A band-filling lower bound for the Hubbard model on the hyperhoneycomb lattice at n = 3/4

Spin-½ electrons move on an infinite three-dimensional lattice with sites A, B, C and D in each cell. Each cell's bonds, with the far end's cell offset in brackets, are of two types:
  α (zigzag chains): A–B, C–D, B–A(1,0,0), D–C(0,1,0)
  β (between chains): B–C, D–A(0,0,1)
Each site has three bonds.

  H = −Σ_bonds t T_ij + Σ_sites U d_i,

with T_ij = Σ_σ (c†_iσ c_jσ + h.c.), n_i = n_i↑ + n_i↓ and d_i = n_i↑ n_i↓. Here t = 1 and U = 1. There are n = 3/4 electrons per site, or 3 per cell, and e is the ground-state energy per site. How well does Pauli's principle for the Hubbard operators bound e?

Bounds are rounded outwards (lower ones down, upper ones up), and a tiny safety margin can shift even round values. Gaps and percentages come from the printed numbers.

All sites are equivalent, so a ground state averaged over lattice symmetries and spin rotations has ⟨n_iσ⟩ = 3/8. Split c_σ into ξ_σ = c_σ(1 − n_−σ) and η_σ = c_σ n_−σ. Their mean anticommutators are 5/8 and 3/8, with no cross term. On a site Σ_σ η†η = 2d and ξ†η = 0, so for any μ and λ, H − μN is a quadratic form in (ξ, η). Each level ε of the hopping matrix gives it the block [[ε − μ, ε − λ], [ε − λ, ε − μ + 0.5]]. Since 0 ≤ A†A ≤ {A, A†} for any sum A of these operators, the matching block of occupations lies between 0 and diag(5/8, 3/8). Its least energy f is the sum of the negative eigenvalues of that diagonal matrix times the form's block. They solve E² − τE + D = 0, with τ the product's trace and D its determinant. With both spins,
  e ≥ 0.75μ + 2 avg f(ε),
where avg is the mean over the levels.

At wave vector k the levels solve ε⁴ − (6 + 2 cos k₁ + 2 cos k₂)ε² + 5 + 4 cos k₁ + 4 cos k₂ − 2 cos k₃ + 2 cos(k₁ + k₂) − 2 cos(k₁ − k₃) + 2 cos(k₁ − k₂) − 2 cos(k₂ − k₃) − 2 cos(k₁ + k₂ − k₃) = 0. Let w sum the products of t over the walks of j steps from A to each site. By j:
    1: 1 on B(−1,0,0), D(0,0,−1), B. Σw² = 3.
    2: 3 on A; 1 on A(−1,0,0), C(−1,0,0), C(0,0,−1), C, C(0,1,−1), A(1,0,0). Σw² = 15.
    3: 5 on B(−1,0,0), D(0,0,−1), B; 1 on B(−2,0,0), D(−1,−1,0), D(−1,0,−1), D(−1,0,0), D(0,−1,−1), D(0,−1,0), B(0,0,−1), D, B(0,1,−1), D(0,1,−1), D(1,0,−1), B(1,0,0). Σw² = 87.
    4: 15 on A; 7 on 6 sites; 1 on 24 sites. Σw² = 543.
    5: 29 on 3 sites; 9 on 12 sites; 2 on 10 sites; 1 on 28 sites. Σw² = 3563.
    6: 87 on A; 47 on 6 sites; 13 on A(0,−1,0), A(0,1,0); 12 on 16 sites; 11 on 6 sites; 3 on 4 sites; 2 on 12 sites; 1 on 40 sites. Σw² = 24315.
The moment M_j = avg ε^j is (−1)^j w at the start, and M_2j = Σw². So M_2 = 3, M_4 = 15, M_6 = 87 and M_8 = 543, and odd ones vanish.

A site's |t| add up to 3, so x = ε/3 lies in [−1, 1], and any polynomial p(x) ≤ f there gives a bound. It suffices that p ≤ 0, p ≤ τ and p² − τp + D ≥ 0, which exact root isolation confirms. The mean of x^j is M_j/3^j.
  μ = −0.3, λ = −0.5: τ = ε + 0.4875, D = (3/128)ε − 3/1280, p = −1.252x² + 1.119x − 0.251, and −0.225 + 2(−0.251 − 1.252 × 1/3) gives e ≥ −1.5617.
  μ = −1, λ = −1.2: τ = ε + 1.1875, D = (3/128)ε + 9/640, p = −0.378x⁴ + 0.907x³ − 0.738x² + 0.233x − 0.026, and −0.75 + 2(−0.026 − 0.738 × 1/3 − 0.378 × 5/27) gives e ≥ −1.4340.
  μ = −0.8, λ = −1: τ = ε + 0.9875, D = (3/128)ε + 0.009375, p = 0.6x⁶ − 0.911x⁵ − 0.595x⁴ + 1.729x³ − 1.014x² + 0.202x − 0.014, and −0.6 + 2(−0.014 − 1.014 × 1/3 − 0.595 × 5/27 + 0.6 × 29/243) gives e ≥ −1.3812.
For the last, with each entry rounded from its exact value:
ε | τ | D | roots | f | p
−3 | −2.013 | −0.061 | −2.042, 0.030 | −2.042 | −2.043
−2.25 | −1.263 | −0.043 | −1.296, 0.033 | −1.296 | −1.331
−1.5 | −0.513 | −0.026 | −0.559, 0.046 | −0.559 | −0.584
−0.75 | 0.238 | −0.008 | −0.031, 0.268 | −0.031 | −0.156
0 | 0.988 | 0.009 | 0.010, 0.978 | 0 | −0.014
0.75 | 1.738 | 0.027 | 0.016, 1.722 | 0 | −0.003
1.5 | 2.488 | 0.045 | 0.018, 2.469 | 0 | −0.007
2.25 | 3.238 | 0.062 | 0.019, 3.218 | 0 | −0.001
3 | 3.988 | 0.080 | 0.020, 3.967 | 0 | −0.003

Upper bounds come from trial states. Uncorrelated sites, filled at random so as to minimize just the on-site terms, have energy 0. A Hartree–Fock state with no appreciable local spins and about equal densities on all sites gives e ≤ −1.2669. Separate rods holding 5/6 of the bonds, in matrix-product states of bond dimension 50, give e ≤ −1.0452. A gap is the distance from a lower bound to −1.2669, relative to the energy 1.2669 gained over the uncorrelated sites.

Higher degrees use longer walks:
highest degree allowed | μ | λ | lower bound | gap | seconds
2 | −0.3 | −0.5 | −1.5617 | 23% | 0.2
4 | −1 | −1.2 | −1.4340 | 13% | 0.2
6 | −0.8 | −1 | −1.3812 | 9.0% | 0.2
8 | −0.69 | −0.93 | −1.3363 | 5.5% | 0.3
12 | −0.64 | −0.88 | −1.3191 | 4.1% | 0.3
16 | −0.63 | −0.87 | −1.3131 | 3.6% | 0.5
24 | −0.63 | −0.87 | −1.3080 | 3.2% | 0.8

Bounding the two parts of H separately gives −1.4184 for the free band (at degree 24) and 0 for the on-site term, a gap of 12%. The table's last row closes 73% of that. With λ = μ, so that no multiple of ξ†η = 0 is added to H − μ Σ c†c, degree 24 gives −1.3730 in place of −1.3080.

Anderson's bound instead spreads one cell of H − μN over equivalent terms of an operator h on the sites B001 C100 D100 A101 B101 C110, numbered from 1, and takes its lowest level over all particle numbers. Sites are named by position, so B100 is site B of cell (1,0,0). The best weights, at μ = −0.28, round to
  h = −4(T_14 + T_23 + T_36 + T_45)/4 − 2 T_34 + 0.84(d_1 + d_2 + d_5 + d_6)/4 + 3.16(d_3 + d_4)/2 − 0.26(n_1 + n_2 + n_5 + n_6)/4 + 1.38(n_3 + n_4)/2.
With 0, 1, 2, … electrons the lowest levels are about 0.00, −2.23, −4.14, −4.72, −5.251, −5.251, −5.251, −5.14, −5.04, −3.87, −2.59, 1.53, 6.24. The proved minimum gives e ≥ [−5.2512 − 0.28 × 3]/4 = −1.5228.
Below, n varies, and new upper bounds are from mean-field states.
n | separate parts | degree 24 | cluster | upper bound
1/4 | −0.6331 | −0.6268 | −0.7380 | −0.6125
1/2 | −1.1286 | −1.0846 | −1.2626 | −1.0602
3/4 | −1.4184 | −1.3080 | −1.5228 | −1.2669
1 | −1.5429 | −1.3218 | −1.4971 | −1.2884
The cluster never beats the degree-24 bound here.

Result: −1.3080 ≤ e ≤ −1.2669, a gap of 3.2%. The lower bound comes from band filling at degree 24, by a separate certificate that is not shown.